Lowest level of an undecomino with repulsive and attractive walls

· A · · ·
· B C D E
F G H I ·
J K · · ·

In the union of these 11 unit squares, a particle has the energy ∫|∇ψ|² + ∮αψ², so that ∂ψ/∂n + αψ = 0 on the boundary. Here α = −0.5 along the right of K; and α = 5 on every other wall. Bound the lowest eigenvalue λ, in the continuum, and decide its sign. Also bound s = ∫ψ² over the wall with α = −0.5, for the normalized ground state.

Bounds are rounded outwards (lower ones down, upper ones up). Gaps and the bounds on s come from the printed numbers.

A constant ψ gives λ ≤ (5×17 − 0.5×1)/11 = 169/22. Along a straight run of squares, the energy per unit probability is at least the lowest level of an interval with the same length and end coefficients.

direction | runs | length | α at the ends | level ≥
along x | A | 1 | 5, 5 | 5.218
along x | BCDE, FGHI | 4 | 5, 5 | 0.510
along x | JK | 2 | −0.5, 5 | −0.064
along y | ABGK | 4 | 5, 5 | 0.510
along y | CH, DI, FJ | 2 | 5, 5 | 1.726
along y | E | 1 | 5, 5 | 5.218

No square's two runs are cheaper than K's, so slicing gives λ ≥ 0.446.

From above, try a piecewise bilinear ψ with these corner values:

 ·  0  0  ·  ·  ·
 ·  2  4  4  1  0
 0  6 20 16  3  0
 3 15 12  3  1  ·
 1  3  5  ·  ·  ·

Summed over A to K, ∫|∇ψ|² = (64 + 1128 + 1216 + 778 + 34 + 738 + 472 + 940 + 796 + 688 + 568)/6 = 1237 and ∫ψ² = (112 + 2832 + 4960 + 1660 + 52 + 1656 + 6484 + 6316 + 1558 + 1408 + 3034)/36 = 2506/3. The integral of ψ² is 229/3 where α = −0.5 and 162 where α = 5. So λ ≤ 12053/5012 ≤ 2.405.

Hersch's method gives each shared edge its own number p, and adds p∫ψ² over that edge to the energy on one side and −p∫ψ² on the other, which changes nothing in total. Each square then separates into intervals with these Robin coefficients at their ends (α at walls), and λ is at least the lowest square's level. The table gives each interval's two coefficients and its ground state, with rounded constants and coordinates measured within the square, and adds up the exact levels, each rounded down.

square | x ends: ground state | y ends: ground state | level ≥
A | (5, 5): sin(2.28x + 0.43) | (−1.89, 5): sinh(1.85(1−y) + 0.39) | 5.218 − 3.413 = 1.805
B | (5, 0.07): sin(1.36x + 0.27) | (−0.69, 1.89): sinh(0.273(1−y) + 0.15) | 1.842 − 0.075 = 1.767
C | (−0.07, 0.73): cos(0.704x + 0.099) | (−0.25, 5): sin(1.13(1−y) + 0.22) | 0.495 + 1.278 = 1.773
D | (−0.73, 1.89): sinh(0.399(1−x) + 0.21) | (0.13, 5): sin(1.39(1−y) + 0.27) | −0.159 + 1.938 = 1.779
E | (−1.89, 5): sinh(1.85(1−x) + 0.39) | (5, 5): sin(2.28y + 0.43) | −3.413 + 5.218 = 1.805
F | (5, −0.97): sinh(0.595x + 0.12) | (0.26, 5): sin(1.46(1−y) + 0.28) | −0.355 + 2.138 = 1.783
G | (0.97, 0.63): cos(1.18x − 0.69) | (−0.14, 0.69): cos(0.618y + 0.22) | 1.390 + 0.381 = 1.771
H | (−0.63, 0.72): sinh(0.594(1−x) + 1.2) | (5, 0.25): sin(1.46y + 0.28) | −0.354 + 2.123 = 1.769
I | (−0.72, 5): sin(0.526(1−x) + 0.10) | (5, −0.13): sin(1.22y + 0.24) | 0.277 + 1.500 = 1.777
J | (5, −0.62): sin(0.714x + 0.14) | (5, −0.26): sin(1.12y + 0.22) | 0.509 + 1.259 = 1.768
K | (0.62, −0.5): sinh(0.428x + 0.85) | (5, 0.14): sin(1.40y + 0.27) | −0.183 + 1.954 = 1.771

Hence λ ≥ 1.767, set by B. Subdividing tightens this. Each row below uses the optimal p on its grid for the lower bound, and Rayleigh–Ritz with piecewise biquadratic functions for the upper one. The best trial state's kinetic energy is 1.45. Graded parts grow as 1:3:5:… from both ends.

parts per side | numbers p | functions | lower | upper | gap/kinetic energy | time
1 | 13 | 63 | 1.772 | 1.965 | 13% | 6 ms
2 equal | 70 | 213 | 1.842 | 1.936 | 6.5% | 20 ms
4 graded | 316 | 777 | 1.893 | 1.921 | 1.9% | 30 ms
8 graded | 1336 | 2961 | 1.9105 | 1.9176 | 0.49% | 90 ms
16 graded | 5488 | 11553 | 1.9153 | 1.9172 | 0.13% | 0.4 s

The attraction is too weak to pull λ below zero, which slicing is the first to prove.

If α = −0.5 is changed to β, the old ground state shows that the new level is at most 1.9172 + (β + 0.5)s.

β | lower | upper | hence
−0.75 | 1.8380 | 1.8421 | s ≤ 0.317
−0.55 | 1.9009 | 1.9044 | s ≤ 0.326
−0.45 | 1.9261 | 1.9293 | s ≥ 0.178
−0.25 | 1.9673 | 1.9700 | s ≥ 0.200

The best biquadratic trial state has s = 0.249.